Quantum Max Cut on a graph with 7 vertices and 13 edges

On 7 qubits, hᵢⱼ = (1 − SWAPᵢⱼ)/2 projects on a singlet. Bound the top eigenvalue λ of Σ hᵢⱼ over the 13 edges 1–2, 1–4, 2–3, 2–4, 2–5, 2–7, 3–4, 3–6, 4–5, 4–6, 5–6, 5–7, 6–7.

Bounds are rounded outwards (lower ones down, upper ones up). Percentages come from the printed bounds, and the share of λ that the matching achieves is rounded down.

Any state's score bounds λ from below. A maximum cut, {1,3,5,7} | {2,4,6}, misses 2–4, 4–6, 5–7, and scores 10/2 as a product state. Singlets on the matching 2–7, 3–6, 4–5 leave 1/4 on the other edges, and score 3 + 10/4 = 5.5.

From above, a star of d edges has Σh ≤ (d+1)/2, so the positive parts of 2⟨h⟩ − 1 form a fractional matching. Its dual, yᵢ + yⱼ ≥ 1 with y = 1/2 on every vertex, gives λ ≤ (13 + 3.5)/2 = 8.25.

Squares of Hermitian operators are nonnegative, and expand by h² = h and {hᵢⱼ, hᵢₖ} = (hᵢⱼ + hᵢₖ − hⱼₖ)/2.
  (10 − 5h₁₂ − 4(h₂₃ + h₂₇) − 2h₂₄ − 3h₂₅)² = 100 − 42.5h₁₂ − 36(h₂₃ + h₂₇) − 20h₂₄ − 28.5h₂₅ − 10(h₁₃ + h₁₇) − 5h₁₄ − 7.5h₁₅ − 4(h₃₄ + h₄₇) − 6(h₃₅ + h₅₇) − 8h₃₇ − 3h₄₅, weight 16
  (5 − 3(h₂₃ + h₃₆) − 2h₃₄)² = 25 − 13.5(h₂₃ + h₃₆) − 10h₃₄ − 3(h₂₄ + h₄₆) − 4.5h₂₆, weight 21
  (9 − 4h₁₄ − 2(h₂₄ + h₄₆) − 3h₃₄ − 5h₄₅)² = 81 − 32h₁₄ − 18(h₂₄ + h₄₆) − 25.5h₃₄ − 37.5h₄₅ − 4(h₁₂ + h₁₆) − 6h₁₃ − 10h₁₅ − 3(h₂₃ + h₃₆) − 5(h₂₅ + h₅₆) − 2h₂₆ − 7.5h₃₅, weight 21
  (10 − 5(h₃₆ + h₆₇) − 4(h₄₆ + h₅₆))² = 100 − 42.5(h₃₆ + h₆₇) − 36(h₄₆ + h₅₆) − 10(h₃₄ + h₃₅ + h₄₇ + h₅₇) − 12.5h₃₇ − 8h₄₅, weight 14
  (3 − 2(h₁₂ + h₁₄ + h₂₄))² = 9 − 6(h₁₂ + h₁₄ + h₂₄), weight 31
  (3 − 2(h₂₅ + h₂₇ + h₅₇))² = 9 − 6(h₂₅ + h₂₇ + h₅₇), weight 62
  (3 − 2(h₅₆ + h₅₇ + h₆₇))² = 9 − 6(h₅₆ + h₅₇ + h₆₇), weight 57
The weighted sum is ≥ 0, with constant 16×100 + 21×25 + 21×81 + 14×100 + 31×9 + 62×9 + 57×9 = 6576. Dropping non-edges, each coefficient of −h should reach 947:
  1–2: 16×42.5 + 21×4 + 31×6 = 950
  1–4: 16×5 + 21×32 + 31×6 = 938, short by 9
  2–3: 16×36 + 21×13.5 + 21×3 = 922.5, short by 24.5
  2–4: 16×20 + 21×3 + 21×18 + 31×6 = 947
  2–5: 16×28.5 + 21×5 + 62×6 = 933, short by 14
  2–7: 16×36 + 62×6 = 948
  3–4: 16×4 + 21×10 + 21×25.5 + 14×10 = 949.5
  3–6: 21×13.5 + 21×3 + 14×42.5 = 941.5, short by 5.5
  4–5: 16×3 + 21×37.5 + 14×8 = 947.5
  4–6: 21×3 + 21×18 + 14×36 = 945, short by 2
  5–6: 21×5 + 14×36 + 57×6 = 951
  5–7: 16×6 + 14×10 + 62×6 + 57×6 = 950
  6–7: 14×42.5 + 57×6 = 937, short by 10
Since h ≤ 1, λ ≤ (6576 + 65)/947 < 7.0127.

Diagonalization certifies 6.59331 ≤ λ ≤ 6.59332. Measured from the lower end, the stars are 25% off and these squares 6.4%. At level k of a hierarchy, a semidefinite program finds the best sum of squares of degree-k polynomials in Paulis or swaps:
  Pauli level 1 (21 moments): λ ≤ 8.7431, 33% off
  swap level 1 (126 moments): λ ≤ 6.6155, 0.34% off
  Pauli level 2 (126 moments): λ ≤ 6.5994, 0.092% off
  swap level 2 (231 moments, 1 s): λ ≤ 6.59332, <0.001% off

Uncertified ⟨h⟩ at swap level 1 (in brackets, the top eigenstate): 0.55 (0.56) on 1–2, 0.69 (0.68) on 1–4, 0.65 (0.63) on 2–3, 0.13 (0.12) on 2–4, 0.52 (0.54) on 2–5, 0.59 (0.62) on 2–7, 0.49 (0.51) on 3–4, 0.63 (0.62) on 3–6, 0.69 (0.71) on 4–5, 0.25 (0.21) on 4–6, 0.42 (0.46) on 5–6, 0.25 (0.17) on 5–7, 0.74 (0.76) on 6–7. The relaxation puts 7.548 on the 21 pairs within {1…7}, where a total spin ≥ 1/2 allows (7 − 1)(7 + 3)/8 = 7.5. That constraint alone gives 6.6116, closing 18% of the gap.

Total spin 7/2 scores 0. For each lower total spin S, the top eigenvalue, and its bound from swap level 1 with ⟨hS²⟩ = S(S+1)⟨h⟩ imposed:
  S = 5/2, irrep [6,1], dimension 7 − 1 = 6: 3.292; bound 3.292
  S = 3/2, irrep [5,2], dimension 21 − 7 = 14: 5.539; bound 5.545
  S = 1/2, irrep [4,3], dimension 35 − 21 = 14: 6.593; bound 6.604
Only S = 1/2 has a bound reaching λ.

By the printed squares alone, the matching achieves 5.5/7.0127 ≥ 78.4% of λ.